Two-dimensional H in a harmonic well: a short moment bootstrap, with its complete proof

An electron moves in the xz plane at distance r from a charge 1 fixed at the origin, and at distance ρ from the z axis. A harmonic trap centred on the origin has frequency 2 along z and 0 across. E is the ground-state energy. In atomic units
  H = −∇²/2 + V, with V = 2z² − 1/r.
A large variational calculation gives a computed E, which guides the searches but is not used in the proofs. The task is to bound E from both sides without a basis set, by a proof that can be checked by hand.

The configurations are 0 ≤ ρ ≤ r, and V = −1/r + 2r² − 2ρ². The lowest state is unique and has no nodes, so it is a function of r and ρ². With Δ = ∇², off the axis,
  |∇r|² = 1, |∇ρ|² = 1, ∇r·∇ρ = ρ/r, Δr = 1/r, Δρ = 0.

Let ψ be the lowest state, ⟨X⟩ the mean of X with weight |ψ|², and g = ∇ ln ψ. For any function f, ⟨f(H − E)⟩ = 0, which after integrating by parts reads
  ⟨f|g|²/2 + f(V − E) − Δf/4⟩ = 0.
For any vector field Y, integrating by parts gives
  ⟨Y·g + div Y/2⟩ = 0,
where div(h∇v) = ∇h·∇v + hΔv. Here Y and ∇f must stay bounded near the charges, have no jumps, and grow at most like a power, so that no boundary term is left. The bootstrap keeps a few of these identities, forgets that they come from a wave function, and allows any probability distribution of the configuration and of g that satisfies them. The bound is the lowest energy of any allowed distribution. An identity that this distribution already satisfies can't improve it alone. One that it violates may not either, if other distributions tie with it. To prove a bound, add the identities with multipliers, so that f and Y become sums, and κ multiplies the virial theorem, ⟨|g|²/2 − V′/2⟩ = 0, where V′ is the derivative of V with respect to a dilation, which multiplies each term by its degree in length. Completing the square in g gives
  ⟨f(V − E) − κV′/2 − Δf/4 + div Y/2 − |Y|²/(2(f + κ))⟩ ≤ 0, provided that f ≥ 0 and f + κ ≥ 0.
So if the function in these brackets is nowhere negative with E₀ in place of E, then (E − E₀)⟨f⟩ ≥ 0, and E ≥ E₀. “Proved” means that this was verified rigorously for all configurations by Bernstein subdivision. Proved bounds are rounded outwards, the window comes from the printed bounds, and its percentage is rounded up. Limits are for ε → 0⁺, and a vanishing probability can still add to a mean that is large there. The distributions are rounded, so they meet even the kept identities only to within about 3% of their terms.

Each round scans a list of 11 simple identities for single additions, taking each f with its matching Y. It also looks for groups, by adding all the identities up to some degree and, if they gain, dropping the least useful in turn. It sets aside additions that gain too little, are numerically doubtful, or would bring more than 6 new identities or 11 in all. Of the rest it keeps the one with the largest estimate of ln(old gap/new gap)/(n + 1), even if another has a better bound. Here n is the number of identities added, and the gap is to the computed E. Any other additions shown are picked afterwards, and only if their bounds are worse and don't nearly tie. The tests on the distributions also come afterwards, and play no part in the choice.

Start with (1) and (2):
  (1) f = 1: ⟨|g|²⟩/2 − ⟨1/r⟩ + 2⟨r²⟩ − 2⟨ρ²⟩ − E = 0.
  (2) Y = ∇r: ⟨∇r·g⟩ + ⟨1/r⟩/2 = 0.
With f = 1 and Y = 2∇r, E ≥ −2 is proved.
The allowed distribution with the lowest energy is about this one (computed), which no wave function has:
  probability 1 at r = 0.5, ρ = 0.5 (perpendicular to the axis), with g = −2∇r
  probability 2ε at r = ε, ρ = 0 (at the origin, along the axis), with g = −2∇r

Round 1. Some of the candidate identities, tested on this distribution with E = −2:
  (3) f = r²: ⟨r²|g|²⟩/2 − 1 − ⟨r⟩ + 2⟨r⁴⟩ − 2⟨r²ρ²⟩ − E⟨r²⟩ = 0.
    Here the left side is 0.50 − 1.00 − 0.50 + 0.13 − 0.13 + 0.50 ≈ −0.50.
  (4) Y = r²∇r: ⟨r²∇r·g⟩ + 3⟨r⟩/2 = 0.
    Here the left side is −0.500 + 0.750 ≈ 0.250.
  (5) Y = ρ∇ρ: ⟨ρ∇ρ·g⟩ + 1/2 = 0.
    Here the left side is −1.00 + 0.50 ≈ −0.50.
  (6) f = r: ⟨r|g|²⟩/2 − ⟨1/r⟩/4 − 1 + 2⟨r³⟩ − 2⟨rρ²⟩ − E⟨r⟩ = 0.
    Here the left side is 1.00 − 1.00 − 1.00 + 0.25 − 0.25 + 1.00 ≈ 0.00.
  (7) The virial theorem, from ⟨[H, G]⟩ = 0 for the generator G of dilations: ⟨|g|²⟩/2 − ⟨1/r⟩/2 − 2⟨r²⟩ + 2⟨ρ²⟩ = 0.
    Here the left side is 2.00 − 2.00 − 0.50 + 0.50 ≈ 0.00.
  (8) Y = r∇r: ⟨r∇r·g⟩ + 1 = 0.
    Here the left side is −1.00 + 1.00 ≈ 0.00.
  (9) f = ρ²: ⟨ρ²|g|²⟩/2 − 1/2 − ⟨ρ²/r⟩ + 2⟨r²ρ²⟩ − 2⟨ρ⁴⟩ − E⟨ρ²⟩ = 0.
    Here the left side is 0.500 − 0.500 − 0.500 + 0.125 − 0.125 + 0.500 ≈ 0.000.
  (10) Y = ρ²∇r: ⟨ρ²∇r·g⟩ + 3⟨ρ²/r⟩/2 = 0.
    Here the left side is −0.500 + 0.750 ≈ 0.250.
Adding identities to those kept so far would give (computed):
  (3) and (4): no gain (meaning under about 1% of what is left to gain)
  (7): no gain
  (5), (6) and (8): E ≥ −1.882
  (9) and (10): no gain
Keep (5), (6) and (8). Leaving one of them out would give, for example (computed):
  (5) and (6) alone: no gain
  (6) and (8) alone: no gain
With none left out, the optimum is near f = 1 and Y = (2 + 0.453r)∇r − 0.453ρ∇ρ.
The search goes on, and adds identities in four more rounds. A short proof is then sought for each round in turn, from the last back, and this is the latest round that gives one. The best bound proved along the way, by Bernstein subdivision, is E ≥ −1.71761, with f = 1 + 0.23141r + 0.0535r² − 0.02ρ², Y = (2.221724 + 0.9204r + 0.967r² − 0.1ρ²)∇r + (−0.26374ρ − 0.81rρ)∇ρ and κ = 0.106.

For a short proof, settle for E₀ = −1.9. Try larger and larger scales for the multipliers, rounding them to whole numbers one at a time and optimizing the rest again. The shortest proof found has f = 3 and Y = (6 + r)∇r − ρ∇ρ. Then
  Δf = 0
  div Y = 6/r + 1
  |Y|² = (6 + r)² − 2ρ²(6 + r)/r + ρ²
  U = f(V − E₀) − Δf/4 + div Y/2 = 6.2 + 6r² − 6ρ²
No term of f is negative, so it remains to show that 2fU ≥ |Y|². Multiply by D = 5r, which is positive:
  2DU = 62r + 60r³ − 60rρ²
  D|Y|² = 180r + 60r² − 60ρ² + 5r³ − 5rρ²
  N = D(2fU − |Y|²) = 6r − 60r² + 60ρ² + 175r³ − 175rρ²
Put ρ = rv, with r ≥ 0 and 0 ≤ v ≤ 1. Then
  N = rN₁
  N₁ = 6 − 60r + 175r² + 60rv² − 175r²v² = 6(1 − 5r)²(1 − v²) + 25r²(1 − v²) + 6v²
In the final forms, every term is a product of squares and of factors that are nonnegative in the allowed ranges, so N ≥ 0 everywhere, and E ≥ −1.9.

For an upper bound, try ψ = P exp(−S), with S = αr and P a polynomial. With the parameters optimized (computed), a constant polynomial gives −1.673.
For one more term in it, eight candidates are tried. The best, and a few of those that do clearly worse, would give:
  r³: −1.690
  ρ²: −1.677
  r²: −1.695
  r² − ρ²: −1.710
  ρ⁴: −1.673
Keep r² − ρ².

Take S = 15r/7 and P = 4 − (r² − ρ²). By the variational principle E ≤ ⟨WP² + |∇P|²/2⟩/⟨P²⟩, where ⟨X⟩ is now the mean of X with weight exp(−2S). Here
  W = V + ΔS/2 − |∇S|²/2 = 1/(14r) − 225/98 + 2r² − 2ρ²
  P² = 16 − 8r² + 8ρ² + r⁴ − 2r²ρ² + ρ⁴
  |∇P|²/2 = 2r² − 2ρ²
Averaged over directions, ρ² → r²/2, ρ⁴ → 3r⁴/8 and ρ⁶ → 5r⁶/16. The radial integral has the weight r, with r from 0 to ∞. Every integrand is then a polynomial times an exponential, and ∫rⁿ exp(−kr) = n!/kⁿ⁺¹.
With the exact means, ⟨P²⟩ ≈ 14.827 and ⟨WP² + |∇P|²/2⟩ ≈ −25.341, which proves E ≤ −1.709.

Together, −1.9 ≤ E ≤ −1.709, a window of 0.191. The continuum starts at 1, so the state is bound, and the window is at most 7.1% of its binding energy.